An exciton in a square quantum well in a magnetic field

An electron and a hole with m_h/m_e = 1 lie between hard walls at z = 0 and 1. With p their relative momentum in the plane and r their distance, H = ½(p + A)² − 0.25∂²/∂z_e² − 0.25∂²/∂z_h² − 1/r, and A = 0.25(−y, x), in effective atomic units. In the continuum, enclose E, the lowest level with L_z = 0 that is even about the midplane, measured from ½π² + 0.25.

Bounds are rounded outwards (lower ones down, upper ones up), with the costs Δ rounded down, and θ and the lowest K up. Percentages come from the printed bounds, and the one after “at most” is rounded up.

With ρ the distance in the plane, 1/r ≤ 1/ρ, and dropping the diamagnetic term gives the two-dimensional level n = 1/2, E ≥ −2 − 0.25, the last term being B(L_z − 1)/2.

Subband n is sin(nπz). The next six pairs of electron and hole subbands of even parity, (2, 2), (1, 3), (3, 1), (3, 3), (2, 4) and (4, 2), cost 3, 4, 4, 8, 9 and 9 times ½π² more than the lowest, or at least Δ = 14.8, 19.7, 19.7, 39.4, 44.4 and 44.4. Hydrogen's ground state and the diamagnetic inequality give ⟨1/r⟩ ≤ √(2⟨K⟩) for the whole kinetic energy K. The ratio of that bound to K's excess over the threshold falls as K grows. So in the higher subbands it is greatest at their lowest K, about 20, where it's √40/14.8 ≤ θ = 0.43. So 0.57Δ is left after the attraction. Let V(ρ) be the elements of 1/r from the lowest subband, with V₁ the diagonal one. Keeping that subband alone, the planar well of depth V₁ bounds E from above. Completing a square with each higher subband's remaining cost gives the deeper well W = V₁ + ΣV²/(0.57Δ), which bounds it from below. The table shows three of the V. Its W sums five, unrounded, and charges the rest of the variance to the sixth Δ.
ρ | 1/ρ | V₁ | V to (2, 2) | V to (1, 3) | V to (3, 1) | variance of 1/r | W | 0.69/ρ + 0.48 + 0.03125ρ²
0.04 | 25.0 | 8.02 | 3.2 | −1.7 | −1.7 | 41 | 10.7 | 17.7
0.06 | 16.7 | 6.84 | 2.5 | −1.3 | −1.3 | 20 | 8.28 | 12.0
0.09 | 11.1 | 5.70 | 1.8 | −0.95 | −0.95 | 8.5 | 6.38 | 8.15
0.1 | 10.0 | 5.41 | 1.6 | −0.87 | −0.87 | 6.7 | 5.96 | 7.38
0.2 | 5.00 | 3.63 | 0.73 | −0.40 | −0.40 | 1.1 | 3.73 | 3.93
0.3 | 3.33 | 2.73 | 0.39 | −0.22 | −0.22 | 0.28 | 2.76 | 2.78
0.5 | 2.00 | 1.82 | 0.14 | −0.082 | −0.082 | 0.036 | 1.82 | 1.87
0.8 | 1.25 | 1.20 | 0.048 | −0.028 | −0.028 | 0.0039 | 1.20 | 1.36
1 | 1.00 | 0.971 | 0.027 | −0.015 | −0.015 | 0.0012 | 0.971 | 1.20
2 | 0.500 | 0.496 | 0.0038 | −0.0022 | −0.0022 | 2.5e-5 | 0.496 | 0.950
The last column is proved to exceed W, so E ≥ −0.25 − 0.48 − 0.69²/(2·0.5²) ≥ −1.69. The mean squared separation along z is 1·(1/6 − 1/π²) ≈ 0.0653, so far out V₁ ≈ 1/ρ − 0.0327/ρ³.

Fine staircases put V₁'s level between −1.2806 and −1.2748, so E ≤ −1.2748. All the V² add up to the variance of 1/r in the lowest subband, so W's sum can stop after a few terms, with the remainder charged to the next Δ:
terms | next Δ | lower | gap/binding | seconds
0 | 14.8 | −1.4104 | 11% | 0.5
1 | 19.7 | −1.3836 | 8.5% | 0.6
2 | 19.7 | −1.3836 | 8.5% | 0.5
3 | 39.4 | −1.3534 | 6.2% | 0.5
5 | 44.4 | −1.3507 | 6.0% | 0.5
So one subband misses at most 6.0% of the binding energy, which is taken at the upper bound. The staircases' own error is 7.6% of the last gap.

The one-subband state has ⟨ρ⟩ ≈ 0.775 and ⟨V₁⟩ ≈ 1.76, and ⟨V²⟩/Δ is 0.25/14.8 ≈ 0.017 for (2, 2), 0.071/19.7 ≈ 0.0036 for (1, 3), 0.071/19.7 ≈ 0.0036 for (3, 1), 0.11/39.4 ≈ 0.0028 for (3, 3) and 0.026/44.4 ≈ 5.9e-4 for (2, 4) (uncertified).

Scaling the width, with each E measured from its own subband:
width | θ | lower | upper | gap/binding
0.3 | 0.13 | −1.7293 | −1.7182 | 0.65%
0.6 | 0.26 | −1.5043 | −1.4741 | 2.0%
0.8 | 0.35 | −1.4124 | −1.3629 | 3.6%
1 | 0.43 | −1.3507 | −1.2748 | 6.0%
1.2 | 0.52 | −1.320 | −1.202 | 9.8%